Casimir bounds for a Heisenberg magnet on a graph of ten sites and 13 bonds

Site i has spin sᵢ and spin vector Sᵢ (ħ = 1). Enclose the lowest eigenvalue E₀ of
  (a) H = 2S₁·S₂ + S₁·S₃ + 2S₂·S₄ + 2S₃·S₄ + S₃·S₅ + S₄·S₆ + 2S₄·S₇ + S₅·S₇ + S₆·S₈ + 2S₇·S₈ + 2S₇·S₉ + S₈·S₁₀ + 2S₉·S₁₀, with all spins 1/2
  (b) H = 2S₁·S₂ + S₁·S₃ + S₂·S₄ + 3S₃·S₄ + 2S₃·S₅ + 3S₄·S₆ + S₄·S₇ + 3S₅·S₇ + 2S₆·S₈ + 3S₇·S₈ + S₇·S₉ + S₈·S₁₀ + 2S₉·S₁₀, with all spins 1/2
  (c) H = 3S₁·S₂ + 2S₁·S₃ + S₂·S₄ + 3S₃·S₄ + 3S₃·S₅ + S₄·S₆ + 2S₄·S₇ + 2S₅·S₇ + 2S₆·S₈ + 2S₇·S₈ + 3S₇·S₉ + S₈·S₁₀ + S₉·S₁₀, with all spins 1/2

Bounds are rounded outwards (lower ones down, upper ones up). Percentages come from the rounded numbers as printed.

(a) Giving each term its own lowest eigenvalue, E₀ ≥ −15. Larger blocks can do better, and the addition of angular momenta solves some of them.

If the spins of two groups of sites add up to p ≥ q, the scalar product of their spin vectors is at least −q(p + 1). Allowing stars (a site with some of its neighbours), write H as the sum of the left sides in
  S₁·S₂ ≥ −(1/2)·(3/2) = −3/4
  S₉·S₁₀ ≥ −3/4
  S₂·(S₁ + S₄) ≥ −(1/2)·2 = −1
  S₃·(S₁ + S₄ + S₅) ≥ −(1/2)·(5/2) = −5/4
  S₄·(S₂ + S₃ + S₆ + S₇) ≥ −(1/2)·3 = −3/2
  S₇·(S₄ + S₅ + S₈ + S₉) ≥ −3/2
  S₈·(S₆ + S₇ + S₁₀) ≥ −5/4
  S₉·(S₇ + S₁₀) ≥ −1
The shared terms add up: 1 + 1 = 2 for S₁·S₂, S₉·S₁₀, S₂·S₄, S₃·S₄, S₄·S₇, S₇·S₈, S₇·S₉. So E₀ ≥ −9. Allowing bipartite blocks (two groups with every bond between them) gains nothing.

For an upper bound, take 3a + 3b + 2c + 2d, where a = (1,2)(3,4)(5,6)(7,8)(9,10), b = (1,2)(3,5)(4,7)(6,8)(9,10), c = (1,2)(3,5)(4,6)(7,9)(8,10), d = (1,3)(2,4)(5,7)(6,8)(9,10) are products of singlets (↑↓ − ↓↑)/√2. Between two of them, Sᵢ·Sⱼ is −3/4 or 3/4 times the overlap if their bonds link i to j in an odd or even number of steps, and otherwise 0. So
  ⟨a|H|a⟩ = (3/4)(−2 − 2 − 2 − 2) = −6
  ⟨a|b⟩ = 1/4, ⟨a|H|b⟩ = (3/16)(−2 − 2 − 1 − 1 − 2 − 1 − 1 − 2 − 2) = −21/8
  ⟨a|c⟩ = 1/4, ⟨a|H|c⟩ = (3/16)(−2 − 2 − 1 − 1 − 2 − 2 − 1 − 2) = −39/16
  ⟨a|d⟩ = 1/4, ⟨a|H|d⟩ = (3/16)(−2 − 1 − 2 − 2 − 1 − 1 − 2 − 2) = −39/16
  ⟨b|H|b⟩ = (3/4)(−2 − 1 − 2 − 1 − 2) = −6
  ⟨b|c⟩ = 1/4, ⟨b|H|c⟩ = (3/16)(−2 − 1 − 1 − 2 − 1 − 2 − 2 − 1 − 2) = −21/8
  ⟨b|d⟩ = 1/4, ⟨b|H|d⟩ = (3/16)(−2 − 1 − 2 − 2 − 1 − 2 − 1 − 1 − 2) = −21/8
  ⟨c|H|c⟩ = (3/4)(−2 − 1 − 1 − 2 − 1) = −21/4
  ⟨c|d⟩ = 1/16, ⟨c|H|d⟩ = (3/64)(−2 − 1 − 2 − 2 − 1 − 1 − 2 − 1 − 1 − 2 − 2 − 1 − 2) = −15/16
  ⟨d|H|d⟩ = (3/4)(−1 − 2 − 1 − 1 − 2) = −21/4
and ⟨H⟩ = [9·(−6) + 18·(−21/8) + 12·(−39/16) + 12·(−39/16) + 9·(−6) + 12·(−21/8) + 12·(−21/8) + 4·(−21/4) + 8·(−15/16) + 4·(−21/4)]/[9 + 18·(1/4) + 12·(1/4) + 12·(1/4) + 9 + 12·(1/4) + 12·(1/4) + 4 + 8·(1/16) + 4] = −1305/172 ≤ −7.5872.

Hence −9 ≤ E₀ ≤ −7.5872, a gap of 19% of the trial energy's depth below the spectrum's mean (at 0). Numerically (uncertified) E₀ ≈ −8.2665, so the lower bound has 52% of the slack.

(b) Term by term, E₀ ≥ −75/4.

Allowing stars, write H as the sum of the left sides in
  2S₁·S₂ ≥ −2·(1/2)·(3/2) = −3/2
  2S₉·S₁₀ ≥ −3/2
  S₃·(S₁ + S₄ + S₅) ≥ −5/4
  S₄·(S₃ + S₆) ≥ −1
  S₄·(S₂ + S₃ + S₆ + S₇) ≥ −3/2
  S₅·(S₃ + S₇) ≥ −1
  S₆·(S₄ + S₈) ≥ −1
  S₇·(S₅ + S₈) ≥ −1
  S₇·(S₅ + S₈ + S₉) ≥ −5/4
  S₈·(S₆ + S₇ + S₁₀) ≥ −5/4
Here 1 + 1 + 1 = 3 for S₃·S₄, S₄·S₆, S₅·S₇, S₇·S₈; 1 + 1 = 2 for S₃·S₅, S₆·S₈. So E₀ ≥ −49/4 = −12.25. Allowing bipartite blocks gains nothing.

For an upper bound, take a + b, where a = (1,2)(3,4)(5,7)(6,8)(9,10), b = (1,2)(3,5)(4,6)(7,8)(9,10). So
  ⟨a|H|a⟩ = (3/4)(−2 − 3 − 3 − 2 − 2) = −9
  ⟨a|b⟩ = 1/4, ⟨a|H|b⟩ = (3/16)(−2 − 3 − 2 − 3 − 1 − 3 − 2 − 3 − 2) = −63/16
  ⟨b|H|b⟩ = (3/4)(−2 − 2 − 3 − 3 − 2) = −9
and ⟨H⟩ = [−9 + 2·(−63/16) − 9]/[1 + 2·(1/4) + 1] = −10.35.

Hence −12.25 ≤ E₀ ≤ −10.35, a gap of 18% of the trial energy's depth below the spectrum's mean (at 0). Numerically E₀ ≈ −11.0085, so the lower bound has 65% of the slack.

(c) Term by term, E₀ ≥ −39/2.

Allowing stars, write H as the sum of the left sides in
  2S₁·S₂ ≥ −3/2
  S₂·(S₁ + S₄) ≥ −1
  S₃·(S₄ + S₅) ≥ −1
  2S₃·(S₁ + S₄ + S₅) ≥ −2·(1/2)·(5/2) = −5/2
  S₆·(S₄ + S₈) ≥ −1
  2S₇·(S₄ + S₅ + S₈ + S₉) ≥ −2·(1/2)·3 = −3
  S₈·(S₆ + S₁₀) ≥ −1
  S₉·(S₇ + S₁₀) ≥ −1
Here 2 + 1 = 3 for S₁·S₂, S₇·S₉; 1 + 2 = 3 for S₃·S₄, S₃·S₅; 1 + 1 = 2 for S₆·S₈. So E₀ ≥ −12. Allowing bipartite blocks gains nothing.

For an upper bound, take 2a + 2b + 2c − d, where a = (1,2)(3,4)(5,7)(6,8)(9,10), b = (1,2)(3,5)(4,7)(6,8)(9,10), c = (1,2)(3,5)(4,6)(7,9)(8,10), d = (1,2)(3,5)(4,8)(6,9)(7,10). So
  ⟨a|H|a⟩ = (3/4)(−3 − 3 − 2 − 2 − 1) = −33/4
  ⟨a|b⟩ = 1/2, ⟨a|H|b⟩ = (3/8)(−3 − 3 − 3 − 2 − 2 − 2 − 1) = −6
  ⟨a|c⟩ = 1/8, ⟨a|H|c⟩ = (3/32)(−3 − 3 − 3 − 1 − 2 − 2 − 2 − 2 − 3 − 1 − 1) = −69/32
  ⟨a|d⟩ = 1/8, ⟨a|H|d⟩ = (3/32)(−3 − 3 − 3 + 1 − 2 − 2 − 2 + 2 + 3 − 1 − 1) = −33/32
  ⟨b|H|b⟩ = (3/4)(−3 − 3 − 2 − 2 − 1) = −33/4
  ⟨b|c⟩ = 1/4, ⟨b|H|c⟩ = (3/16)(−3 − 3 − 1 − 2 − 2 − 2 − 3 − 1 − 1) = −27/8
  ⟨b|d⟩ = 1/4, ⟨b|H|d⟩ = (3/16)(−3 − 3 + 1 − 2 − 2 + 2 + 3 − 1 − 1) = −9/8
  ⟨c|H|c⟩ = (3/4)(−3 − 3 − 1 − 3 − 1) = −33/4
  ⟨c|d⟩ = 1/4, ⟨c|H|d⟩ = (3/16)(−3 − 3 − 1 − 2 + 2 + 2 − 3 − 1 + 1) = −3/2
  ⟨d|H|d⟩ = (3/4)(−3 − 3) = −9/2
and ⟨H⟩ = [4·(−33/4) + 8·(−6) + 8·(−69/32) − 4·(−33/32) + 4·(−33/4) + 8·(−27/8) − 4·(−9/8) + 4·(−33/4) − 4·(−3/2) − 9/2]/[4 + 8·(1/2) + 8·(1/8) − 4·(1/8) + 4 + 8·(1/4) − 4·(1/4) + 4 − 4·(1/4) + 1] = −10.35.

Hence −12 ≤ E₀ ≤ −10.35, a gap of 16% of the trial energy's depth below the spectrum's mean (at 0). Numerically E₀ ≈ −11.0168, so the lower bound has 60% of the slack.